Slowest relaxation of exchange of quanta between equally spaced levels

N particles react by
A + C ⇌ 2B, k = 1 forward, 6 back
A + D ⇌ B + C, k = 1 forward, 2 back
A + E ⇌ B + D, k = 3 forward, 2 back
A + E ⇌ 2C, k = 9 forward, 2 back
B + D ⇌ 2C, k = 3 forward, 1 back
B + E ⇌ C + D, k = 9 forward, 1 back
C + E ⇌ 2D, k = 3 forward, 1 back
at rates k·nn′/N, or k·n(n − 1)/N for like reactants. Bound the master equation's least nonzero decay rate Δ, over all compositions, as N → ∞.

All bounds are rounded outwards (lower ones down, upper ones up). The percentage width comes from the printed bounds.

Write dp/dt = −Hp/N. Detailed balance holds at A:B:C:D:E = 2:1:3:3:1, so H is similar to a sum of positive terms hᵢⱼ, one for each pair of particles. It conserves n(B) + 2n(C) + 3n(D) + 4n(E). Two particles: H = [[1,−12], [−1,12]] on AC,BB; H = [[1,−2], [−1,2]] on AD,BC; H = [[12,−2,−4], [−3,5,−2], [−9,−3,6]] on AE,BD,CC; H = [[9,−1], [−9,1]] on BE,CD; H = [[3,−2], [−3,2]] on CE,DD; and H = 0 on any other pair. So a pair term has norm at most 15.773.

Upper bounds. The fractions obey a′ = −ac − ad − 12ae + 6b² + 2bc + 2bd + 2c², b′ = 2ac + ad + 3ae − 12b² − 2bc − 5bd − 9be + c² + cd, c′ = −ac + ad + 18ae + 6b² − 2bc + 6bd + 9be − 6c² − cd − 3ce + d², d′ = −ad + 3ae + 2bc − 5bd + 9be + c² − cd + 6ce − 2d², e′ = −12ae + 2bd − 9be + 2c² + cd − 3ce + d². Near an equilibrium, linear observables are eigenfunctions up to an error of order 1/√N, so each nonzero eigenvalue x of the linearized dynamics is at least Δ. Among the species present, its matrix is minus the Jacobian. For absent species it is instead minus the rate matrix of one such particle in that background, which counts as lost when a reaction leaves two of them. A search for equilibria with low x gave these examples. By composition A:B:C:D:E,
1:0:0:0:0 has [[0,0,0,0,0], [0,0,0,0,0], [0,0,1,0,0], [0,0,0,1,0], [0,0,0,0,12]], x²(x − 1)²(x − 12) = 0, so Δ ≤ 1.
0:0:0:0:1 has [[12,0,0,0,0], [0,9,0,0,0], [0,0,3,0,0], [0,0,0,0,0], [0,0,0,0,0]], x²(x − 3)(x − 9)(x − 12) = 0, so Δ ≤ 3.
2592:216:108:18:1 has [[138,−2844,1728,2160,31104], [−237,5499,−4986,−1620,−5832], [72,−2493,4341,−3816,−48276], [15,−135,−636,3852,−10368], [12,−27,−447,−576,33372]]/2935, so Δ ≤ 1.525.
2:1:3:3:1 has [[18,−24,−12,0,24], [−12,54,−11,0,3], [−18,−33,46,−11,−36], [0,0,−11,22,−33], [12,3,−12,−11,42]]/10, x²(25x³ − 455x² + 2670x − 5016) = 0, so Δ ≤ 4.074.
1:1:6:12:8 has [[114,−48,−25,−1,12], [−48,168,−24,−2,6], [−150,−144,111,−25,−9], [−12,−24,−50,60,−48], [96,48,−12,−32,39]]/28, x²(10976x³ − 192864x² + 1089158x − 1947429) = 0, so Δ ≤ 3.717.

Lower bounds. H² sums products of pair terms that coincide (≥ 0), share one particle (T) or are disjoint (R ≥ 0). If T + tR ≥ κH for n particles and some fixed t, averaging over the n-subsets of N particles gives T + tR(n − 3)/(N − 3) ≥ κH(N − 2)/(n − 2). For large N the left side is at most H², so Δ ≥ κ/(n − 2). For n = 3, κ is the least generalized eigenvalue away from the zero mode. On the classes of connected states on which H acts:
AAC,ABB: H = [[2,−12], [−2,12]], T = [[2,−12], [−2,12]], κ = 1
AAD,ABC,BBB: H = [[2,−2,0], [−2,3,−36], [0,−1,36]], T = [[2,−4,72], [−4,30,−936], [2,−26,864]], κ² − 25κ + 22 = 0, κ = (25 − √537)/2
AAE,ABD,ACC,BBC: H = [[24,−2,−4,0], [−6,6,−2,−4], [−18,−3,8,−12], [0,−1,−2,16]], T = [[288,−26,−56,56], [−78,18,14,−52], [−252,21,62,−120], [42,−13,−20,116]], 14κ³ − 291κ² + 1542κ − 1685 = 0, κ = 1.473
ABE,ACD,BBD,BCC: H = [[21,−1,−4,−4], [−9,3,−12,−4], [−3,−1,22,−2], [−9,−1,−6,10]], T = [[222,−6,−92,−44], [−54,8,−84,20], [−69,−7,290,−38], [−99,5,−114,62]], 23κ³ − 586κ² + 4023κ − 4728 = 0, κ = 1.473
ACE,ADD,BBE,BCD,CCC: H = [[16,−2,−12,−2,−12], [−3,4,0,−2,0], [−1,0,30,−1,0], [−3,−2,−18,8,−6], [−9,0,0,−3,18]], T = [[174,−26,−360,26,−192], [−39,10,72,−12,48], [−30,4,594,−26,18], [39,−12,−468,57,−90], [−144,24,162,−45,216]], 27κ⁴ − 1047κ³ + 12008κ² − 41289κ + 30081 = 0, κ = 0.9892
ADE,BCE,BDD,CCD: H = [[13,−2,−4,−4], [−1,14,−2,−2], [−3,−3,12,−2], [−9,−9,−6,8]], T = [[30,0,−28,−4], [0,111,−26,−16], [−21,−39,90,−12], [−9,−72,−36,32]], 35κ³ − 596κ² + 2976κ − 3778 = 0, κ = 1.933
AEE,BDE,CCE,CDD: H = [[24,−2,−4,0], [−6,14,−2,−2], [−18,−3,12,−2], [0,−9,−6,4]], T = [[288,−42,−72,12], [−126,105,−6,−12], [−324,−9,126,−16], [162,−54,−48,16]], (2κ − 15)(2κ² − 32κ + 53) = 0, κ = (16 − 5√6)/2
BEE,CDE,DDD: H = [[18,−1,0], [−18,4,−6], [0,−3,6]], T = [[162,−12,6], [−216,27,−30], [54,−15,24]], κ² − 13κ + 33 = 0, κ = (13 − √37)/2
CEE,DDE: H = [[6,−2], [−6,2]], T = [[18,−6], [−18,6]], κ = 3
So Δ ≥ 0.913.
For n = 4, t = 1, κ is the least generalized eigenvalue away from the zero mode. On the worst classes of connected states on which H acts:
AAAC,AABB: H = [[3,−12], [−3,12]], T + R = [[6,−24], [−6,24]], κ = 2
AAAD,AABC,ABBB: H = [[3,−2,0], [−3,4,−36], [0,−2,36]], T + R = [[6,−8,72], [−12,62,−972], [6,−54,900]], κ² − 27κ + 46 = 0, κ = (27 − √545)/2
AACE,AADD,ABBE,ABCD,ACCC,BBBD,BBCC: H = [[29,−2,−12,−2,−12,0,0], [−3,6,0,−2,0,0,0], [−2,0,42,−1,0,−6,−4], [−6,−4,−18,10,−6,−36,−8], [−18,0,0,−3,21,0,−12], [0,0,−3,−1,0,51,−2], [0,0,−9,−1,−3,−9,26]], T + R = [[686,−52,−660,−4,−384,144,208], [−78,28,72,−20,48,72,16], [−110,8,1338,−28,42,−420,−184], [−12,−40,−504,131,−60,−1548,−48], [−576,48,378,−30,438,216,−384], [12,4,−210,−43,12,2094,−124], [78,4,−414,−6,−96,−558,516]], κ = 2.863
So Δ ≥ 0.913.

Lower bounds on Δ as n grows. Knabe's version uses only the n-particle gap ε and the pair term's norm, and the other columns are κ/(n − 2):
n | largest matrix | gap ε of H ≥ | Knabe (ε − 15.773)/(n − 2) | t = 0 | t = 1 | t = 100 | seconds
3 | 5 | 3.939 | none | 0.913 | 0.913 | 0.913 | 0.07
4 | 8 | 4.879 | none | 0.913 | 0.913 | 0.913 | 0.1
5 | 12 | 5.819 | none | 0.914 | 0.914 | 0.914 | 0.1
7 | 24 | 7.699 | none | 0.914 | 0.914 | 0.914 | 0.2
10 | 55 | 10.52 | none | 0.915 | 0.915 | 0.915 | 0.5
15 | 150 | 15.23 | none | 0.916 | 0.916 | 0.916 | 2

So 0.916 ≤ Δ ≤ 1, a width of 8.4% of the upper bound. A worst state (uncertified) at n = 15, t = 100 has mean composition 92:2:<1:6:≈0%, against 100:0:0:0:0% for the best equilibrium above.